A particle in a polyiamond of 28 triangles

·· ▲A ▼B ▲C ▼D ▲E ·· ▲F ·· ··
·· ▼G ▲H ▼I ▲J ▼K ▲L ▼M ▲N ··
▼O ▲P ▼Q ▲R ▼S ▲T ▼U ▲V ▼W ▲X
·· ▼Y ·· ·· ·· ▼Z ▲a ▼b ·· ··

These equilateral triangles of side 1 are joined along their common edges. Bound the lowest eigenvalue λ₁ of the continuum −∇² with hard walls. Where is the particle?

Bounds are rounded outwards (lower ones down, upper ones up), and the tabulated levels μ are rounded down. Gaps come from the printed bounds.

The area is 7√3, so Faber–Krahn gives λ₁ ≥ 1.498. Along the three lattice directions, chord lengths ℓ are at most (4, 4, 4) in I; (5, 4, 3) in Q, S, T, U and V; (4, 4, 3) in C, D, H, J, K and L. Each chord costs at least π²/ℓ², |∇ψ|² is 2/3 of the three squared derivatives' sum, and no triangle, listed or not, has a smaller Σ1/ℓ² than the first, so λ₁ ≥ (2π²/3)(1/16 + 1/16 + 1/16) ≥ 1.233.

Crouzeix–Raviart functions are linear on each triangle and match only at edge midpoints. Their lowest level μ obeys μu = 16u − 4s, where s sums u over the other edges of an edge's two triangles. By Collatz–Wielandt, the largest s/u for any positive u on the 33 inner edges bounds μ from below:

edge | u | s | s/u ≤
AB | 15 | 17 + 34 = 51 | 3.400
AG | 17 | 15 + 42 = 57 | 3.353
BC | 34 | 15 + 37 + 68 = 120 | 3.530
CD | 37 | 34 + 68 + 29 = 131 | 3.541
CI | 68 | 34 + 37 + 74 + 96 = 241 | 3.545
DE | 29 | 37 + 63 = 100 | 3.449
EK | 63 | 29 + 99 + 93 = 221 | 3.508
FM | 32 | 73 + 39 = 112 | 3.500
GH | 42 | 17 + 74 + 56 = 147 | 3.500
HI | 74 | 68 + 42 + 56 + 96 = 262 | 3.541
HQ | 56 | 42 + 74 + 37 + 45 = 198 | 3.536
IJ | 96 | 68 + 74 + 99 + 98 = 339 | 3.532
JK | 99 | 63 + 96 + 98 + 93 = 350 | 3.536
JS | 98 | 96 + 99 + 65 + 87 = 347 | 3.541
KL | 93 | 63 + 99 + 73 + 94 = 329 | 3.538
LM | 73 | 32 + 93 + 94 + 39 = 258 | 3.535
LU | 94 | 93 + 73 + 89 + 78 = 333 | 3.543
MN | 39 | 32 + 73 + 32 = 137 | 3.513
NW | 32 | 39 + 50 + 24 = 113 | 3.532
OP | 15 | 37 + 15 = 52 | 3.467
PQ | 37 | 56 + 15 + 15 + 45 = 131 | 3.541
PY | 15 | 15 + 37 = 52 | 3.467
QR | 45 | 56 + 37 + 65 = 158 | 3.512
RS | 65 | 98 + 45 + 87 = 230 | 3.539
ST | 87 | 98 + 65 + 89 + 56 = 308 | 3.541
TU | 89 | 94 + 87 + 56 + 78 = 315 | 3.540
TZ | 56 | 87 + 89 + 21 = 197 | 3.518
UV | 78 | 94 + 89 + 50 + 42 = 275 | 3.526
VW | 50 | 32 + 78 + 42 + 24 = 176 | 3.520
Vb | 42 | 78 + 50 + 18 = 146 | 3.477
WX | 24 | 32 + 50 = 82 | 3.417
Za | 21 | 56 + 18 = 74 | 3.524
ab | 18 | 42 + 21 = 63 | 3.500

So μ ≥ 16 − 4×241/68 = 31/17, from CI. Liu's bound 1/λ₁ ≤ 1/μ + (0.1893h)² allows for what such functions miss on triangles of side h. With h = 1 it gives λ₁ ≥ 1.711. From above, take a continuous piecewise linear ψ with these values on the lattice with h = 1/2, where dots lie on the wall:

         ·   ·   ·   ·   ·       ·
       ·   4   7   8   6   ·   ·   ·
     ·   4  10  14  14  10   ·   3   ·
       ·   7  14  18  18  14   9   5   ·
 ·   ·   ·   9  15  18  18  15  10   5   ·
   ·   1   4   7  10  13  15  12   7   2   ·
     ·   1   ·   ·   ·   8  10   6   ·   ·   ·
       ·   ·           ·   4   4   ·
         ·               ·   ·   ·

With Σψ² = 4271 and Σψψ′ = 11013 over neighbouring pairs, λ₁ ≤ 32(12813 − 11013)/(12813 + 11013) ≤ 2.418. On finer meshes, the same two methods give:

h | edges | μ | lower | upper | gap/upper | time
1/2 | 150 | 2.0797 | 2.041 | 2.410 | 15% | 20 ms
1/4 | 636 | 2.160 | 2.149 | 2.279 | 5.7% | 30 ms
1/8 | 2616 | 2.1917 | 2.189 | 2.237 | 2.1% | 70 ms
1/16 | 10608 | 2.204 | 2.203 | 2.222 | 0.86% | 0.8 s (also bounding λ₂ to λ₅)

Given λ₂ ≥ 3.72 from the last mesh, Lehmann–Goerisch with 2433 quartic functions narrows this to 2.212314 ≤ λ₁ ≤ 2.212410.

From the largest down, the probabilities in the best trial state, and in brackets those of the Crouzeix–Raviart eigenvector at h = 1 (both uncertified), are J 14.4% (12.5%), I 10.1% (8.4%), U 9.8% (9.8%), K 9.5% (9.7%), S 9.4% (9.4%), L 8.4% (9.8%), T 7.4% (8.1%), H 4.9% (4.5%), C 4.2% (3.1%), V 3.8% (4.3%), Q 2.6% (2.8%), R 2.3% (2.7%) and the other 16 together 13.2% (14.9%).